A donor in a parabolic dot and a magnetic field

The confinement has ω_x = 1, ω_y = 1 and ω_z = 1, and B = 1 lies along z. In effective atomic units and without spin, H = ½(p + A)² + ½x² + ½y² + ½z² − 1/r, with A = (−½y, ½x, 0). Enclose E, the lowest level with L_z = m = −2 and even parity under z → −z, in the 3D continuum.

Bounds, including intermediate ones, are rounded outwards (lower ones down, upper ones up). Gaps and percentages come from the printed numbers.

In this sector H = H₀ − 1/r with H₀ = ½p² + 0.625ρ² + ½z² − 1, where ρ² = x² + y². Its transverse frequency is 1.118. Its spectrum in the sector starts at E₀ = 3·1.118 + 0.5·1 − 1 ≈ 2.854.

Dropping the harmonic terms leaves the Coulomb level n = 3, so E ≥ −1/18 − 1. By the diamagnetic inequality, 0.255(p + A)² − 1/r ≥ −0.5/0.51. The rest of H is at least 2.0849, so E ≥ 1.1045. The tangent 0.625ρ² ≥ 2.165 − 1.875/ρ² turns |m| = 2 into 0.5 and n into 1.5, so dropping the well in z, E ≥ 0.9427. Giving 0.08p² to the attraction puts its level n = 3 at −(1/18)/0.16. Then H₀ − 0.08p² starts at 3.8541·√0.84 − 1 ≥ 2.5323. Together, E ≥ 2.1850. From above, the trial function r² e^(−λr) with nℓ = 3d has ⟨H⟩ = 0.5λ² − (1/3)λ − 1 + 8.5/λ², and λ = 2.1 gives E ≤ 2.4325.

To prove E ≥ ε, show that H − ε has no negative eigenvalue. For a share t of the kinetic energy, write H − ε = [t(p² + λ²)/2 − 1/r] + W. The bracket is diagonal in the Sturmians, which are Coulomb functions with the common exponent λ and ⟨1/r⟩ = 1. Its entries are tλn − 1, with n = radial nodes + ℓ + 1, so only the first few are negative. If W ≥ 0, then W ≥ WP(PWP)⁻¹PW for any projector P (Aronszajn), and with P on a few Sturmians that leaves a finite matrix. For one function φ, with w = ⟨s, Wφ⟩ on each Sturmian s, the determinant changes sign, so that one negative eigenvalue is lifted, if ⟨φ, Wφ⟩ + Σw²/(tλn − 1) < 0. Sturmians left out of a table have w = 0.

Take t = 0.127, λ = 2.5 and ε = 2.2041. Then H₀ − 0.0635p² starts at 3.8541·√0.873 − 1 ≥ 2.6010. That is at least ε + tλ²/2 = 2.600975, so W ≥ 0. For the single Sturmian φ with nℓ = 3d,
  Wφ = [6.5475/r − 6.3291 + 0.625ρ² + ½z²]φ.
The table has each operator's element between s and φ at λ = 1. By scaling, w is their sum with the weights −6.3291/2.5 = −2.53164, 0.625/2.5³ = 0.04 and 0.5/2.5³ = 0.032, plus 6.5475 for s = φ.
s (nℓ) | overlap | ρ² | z² | w | tλn − 1 | w²/(tλn − 1)
3d | 3 | 36 | 6 | 0.5846 | −0.0475 | −7.195
4d | −√6/2 | −18√6 | −3√6 | 1.102 | 0.27 | 4.498
5d | 0 | 36√21/7 | 6√21/7 | 1.068 | 0.5875 | 1.941
5g | 0 | −30√7/7 | 30√7/7 | −0.09071 | 0.5875 | 0.01401
6d | 0 | −9√14/7 | −3√14/14 | −0.2181 | 0.905 | 0.05256
6g | 0 | 3√70/7 | −3√70/7 | 0.02869 | 0.905 | 9.1e-4
The last column and ⟨φ, Wφ⟩ = 0.5846 add up to −0.10 < 0. That lifts the bracket's only negative entry, so E ≥ 2.2041.

Now P takes all Sturmians with n ≤ N. The upper bound is Rayleigh–Ritz's in the same shells, with its own λ, and both are checked in interval arithmetic.
N | functions | λ | t | lower | upper | gap/binding | seconds, given λ
3 | 1 | 2.4 | 0.1331 | 2.203 | 2.44 | 0.37 | 0.04
4 | 2 | 2.3 | 0.1398 | 2.2047 | 2.263 | 0.090 | 0.03
5 | 4 | 2.6 | 0.1206 | 2.2066 | 2.224 | 0.027 | 0.04
7 | 9 | 3 | 0.0999 | 2.20697 | 2.2092 | 0.0034 | 0.03
9 | 16 | 3 | 0.0999 | 2.206975 | 2.20722 | 3.8e-4 | 0.05
12 | 30 | 5 | 0.04478 | 2.206983 | 2.2070064 | 3.6e-5 | 0.05
16 | 56 | 5 | 0.044 | 2.207005539 | 2.207005634 | 1.5e-7 | 0.03
λ and t are only roughly tuned in each row, so a row can do worse than an earlier bound. With E₀ ≈ 2.8541019662, the binding energy obeys 0.647096332 ≤ E₀ − E ≤ 0.647096428, and relative gaps use its lower end. The earlier lower bounds fall short of the best upper one by 504% (free atom), 170% (diamagnetic inequality), 195% (tangent), 3.4% (shared kinetic energy) and 0.45% (one-function projection). For a host like ZnSe (mass 0.16, permittivity 9) the energy unit is 53.8 meV, so this level lies about 34.8 meV below E₀ at 74.3 T.

Keeping only the lowest angular momenta, at N = 12 and the same λ, with t searched afresh:
max ℓ | its weight in ψ at N = 16 (uncertified) | lower | upper
2 | 0.99902 | 2.20678 | 2.2092
4 | 9.7e-4 | 2.206969 | 2.2070109
6 | 1.0e-6 | 2.206983 | 2.2070064
8 | 1.0e-9 | 2.206983 | 2.2070064

The best Ritz function's moments (uncertified), with the first trial's in brackets, are ⟨1/r⟩ ≈ 0.664 (0.700), ⟨ρ²⟩ ≈ 2.47 (2.72) and ⟨z²⟩ ≈ 0.453 (0.454).

Other levels, bounded the same way:
sector | level | lower | upper | level − E ≥ | ≤
m = 0, even in z | 1 | 0.25627 | 0.25628 | −1.95074 | −1.95072
m = 0, odd in z | 1 | 1.81030 | 1.81032 | −0.39671 | −0.39668
m = −1, even in z | 1 | 1.41097 | 1.41101 | −0.79604 | −0.79599

The sector's lowest level of H + gρ² is concave in g, and its slope is the mean ⟨ρ²⟩. So the chords between lower bounds at ±g and E ≤ 2.207005634 enclose that mean.
g | lower at g | lower at −g | mean ≥ | ≤
0.2 | 2.668329092 | 1.668717206 | 2.30 | 2.70
0.02 | 2.256014256 | 2.157250819 | 2.450 | 2.488
0.002 | 2.211939410 | 2.202064211 | 2.4668 | 2.4708
The magnetic moment is −dE/dB = 1 − 0.25⟨ρ²⟩, so it lies between 0.3823 and 0.3833.